A wire network of six cells at flux 1/10 per square

1 2 · ·
3 3 · ·
3 3 4 5
3 3 6 6

Equal digits mark the unit squares of one cell, and thin wires follow the cells' outlines. With f = 1/10 flux quanta per square, bound the lowest eigenvalue λ of (−i d/ds − a)², where a is the vector potential along a wire and junctions are Kirchhoff. In a superconductor, λ sets the Little–Parks shift of Tc.

Bounds are rounded outwards (lower ones down, upper ones up). Percentages come from the printed bounds.

From the picture's lower left corner, the junctions are at A(1, 4), B(0, 3), C(1, 3), D(2, 3), E(2, 2), F(3, 2), G(2, 1), H(3, 1), I(4, 1), J(2, 0). A ring of length P whose flux is δ from an integer costs at least (2πδ/P)². Share out each wire's kinetic energy among rings:

cells enclosed | wires | P | flux | level | share | share×level ≥
1 | AB AC BC | 4 | 1/10 | π²/400 | 2/5 | 0.0098
2 | AC AD CD | 4 | 1/10 | π²/400 | 2/5 | 0.0098
3 | BC BJ CD DE EG GJ | 10 | 3/5 | 4π²/625 | 3/10 | 0.0189
5 | FH FI HI | 4 | 1/10 | π²/400 | 1/10 | 0.0024
1, 2 | AB AD BC CD | 6 | 1/5 | π²/225 | 1/5 | 0.0087
1, 3 | AB AC BJ CD DE EG GJ | 12 | 7/10 | π²/400 | 1/10 | 0.0024
2, 3 | AC AD BC BJ DE EG GJ | 12 | 7/10 | π²/400 | 1/10 | 0.0024
4, 5 | EF EG FI GH HI | 6 | 1/5 | π²/225 | 3/10 | 0.0131
4, 6 | EF EG FH GJ HI IJ | 8 | 3/10 | 9π²/1600 | 1/5 | 0.0111
5, 6 | FH FI GH GJ IJ | 8 | 3/10 | 9π²/1600 | 1/5 | 0.0111
1, 2, 3, 4, 5, 6 | AB AD BJ DE EF FI IJ | 16 | 6/5 | π²/1600 | 3/10 | 0.0018

No wire's shares may exceed 1 in all, and each wire collects share×level from every ring through it. The phase θ is for later.

wire | cells beside it | ℓ | θ = 2πf∫x dy | share used | cost per probability
AB | 1 | 2 | 0 | 1 | 0.0098 + 0.0087 + 0.0024 + 0.0018 = 0.0227
AC | 1, 2 | 1 | −π/5 | 1 | 0.0098 + 0.0098 + 0.0024 + 0.0024 = 0.0244
AD | 2 | 2 | −2π/5 | 1 | 0.0098 + 0.0087 + 0.0024 + 0.0018 = 0.0227
BC | 1, 3 | 1 | 0 | 1 | 0.0098 + 0.0189 + 0.0087 + 0.0024 = 0.0398
BJ | 3 | 5 | 0 | 4/5 | 0.0189 + 0.0024 + 0.0024 + 0.0018 = 0.0255
CD | 2, 3 | 1 | 0 | 1 | 0.0098 + 0.0189 + 0.0087 + 0.0024 = 0.0398
DE | 3 | 1 | −2π/5 | 4/5 | 0.0189 + 0.0024 + 0.0024 + 0.0018 = 0.0255
EF | 4 | 1 | 0 | 4/5 | 0.0131 + 0.0111 + 0.0018 = 0.0260
EG | 3, 4 | 1 | −2π/5 | 1 | 0.0189 + 0.0024 + 0.0024 + 0.0131 + 0.0111 = 0.0479
FH | 4, 5 | 1 | −3π/5 | 1/2 | 0.0024 + 0.0111 + 0.0111 = 0.0246
FI | 5 | 2 | −4π/5 | 9/10 | 0.0024 + 0.0131 + 0.0111 + 0.0018 = 0.0284
GH | 4, 6 | 1 | 0 | 1/2 | 0.0131 + 0.0111 = 0.0242
GJ | 3, 6 | 1 | −2π/5 | 9/10 | 0.0189 + 0.0024 + 0.0024 + 0.0111 + 0.0111 = 0.0459
HI | 5, 6 | 1 | 0 | 3/5 | 0.0024 + 0.0131 + 0.0111 = 0.0266
IJ | 6 | 3 | −4π/5 | 7/10 | 0.0111 + 0.0111 + 0.0018 = 0.0240

The cheapest wire bounds the whole, so λ ≥ 0.0227, set by AB and AD. From above, London's trial state has constant modulus. If its phase winds (0, 0, 1, 0, 0, 0) times around the cells, its loop currents 2πj obey Kirchhoff's equations, with lengths as resistances and winding − flux as the source:

4j₁ − j₂ − j₃ = −1/10
−j₁ + 4j₂ − j₃ = −1/10
−j₁ − j₂ + 10j₃ − j₄ − j₆ = 1 − 3/5
−j₃ + 4j₄ − j₅ − j₆ = −1/10
−j₄ + 4j₅ − j₆ = −1/10
−j₃ − j₄ − j₅ + 6j₆ = −1/5

Thus j ≈ (−0.02443, −0.02443, 0.02672, −0.04065, −0.04599, −0.04332), and Σj×(right side) ≈ 0.03290. Times 4π², over the total length 24, this gives λ ≤ 0.05412. The windings (0, 0, 0, 0, 0, 0) give the next-lowest value, 0.1546.

Solving on each wire gives an exact count. The levels below k² number Σ⌊kℓ/π⌋ plus the negative pivots of the Hermitian matrix with diagonal Σ cot kℓ and off-diagonals −Σexp(iθ)/sin kℓ.

Here every kℓ is below π, so only the pivots count.

k | pivots, A to J | count
0.227 | 8.43, 6.23, 5.85, 4.34, 8.44, 8.37, 9.99, 7.60, 2.72, 0.0063 | 0
0.2271 | 8.42, 6.22, 5.85, 4.33, 8.43, 8.36, 9.99, 7.60, 2.72, −0.00015 | 1

The count gives 0.051529 ≤ λ ≤ 0.051575. The rings reach 44% of that upper bound, and London's exceeds it by 4.9%.

The three methods at this and other fields:

flux f | rings' bound, best shares | λ | London's bound | windings
1/16 | 0.0264 | 0.0512 to 0.0513 | 0.0604 | (0, 0, 0, 0, 0, 0)
1/10 | 0.0246 | 0.051529 to 0.051575 | 0.0542 | (0, 0, 1, 0, 0, 0)
1/8 | 0.0319 | 0.0606 to 0.0607 | 0.0689 | (0, 0, 1, 0, 0, 0)
3/16 | 0.0574 | 0.115 to 0.116 | 0.161 | (0, 0, 1, 0, 0, 1)
1/4 | 0.0746 | 0.143 to 0.144 | 0.193 | (0, 0, 2, 0, 0, 1)
3/8 | 0.0385 | 0.147 to 0.148 | 0.335 | (0, 0, 3, 0, 0, 1)
1/2 | 0.0629 | 0.129 to 0.130 | 0.331 | (0, 1, 3, 0, 1, 1)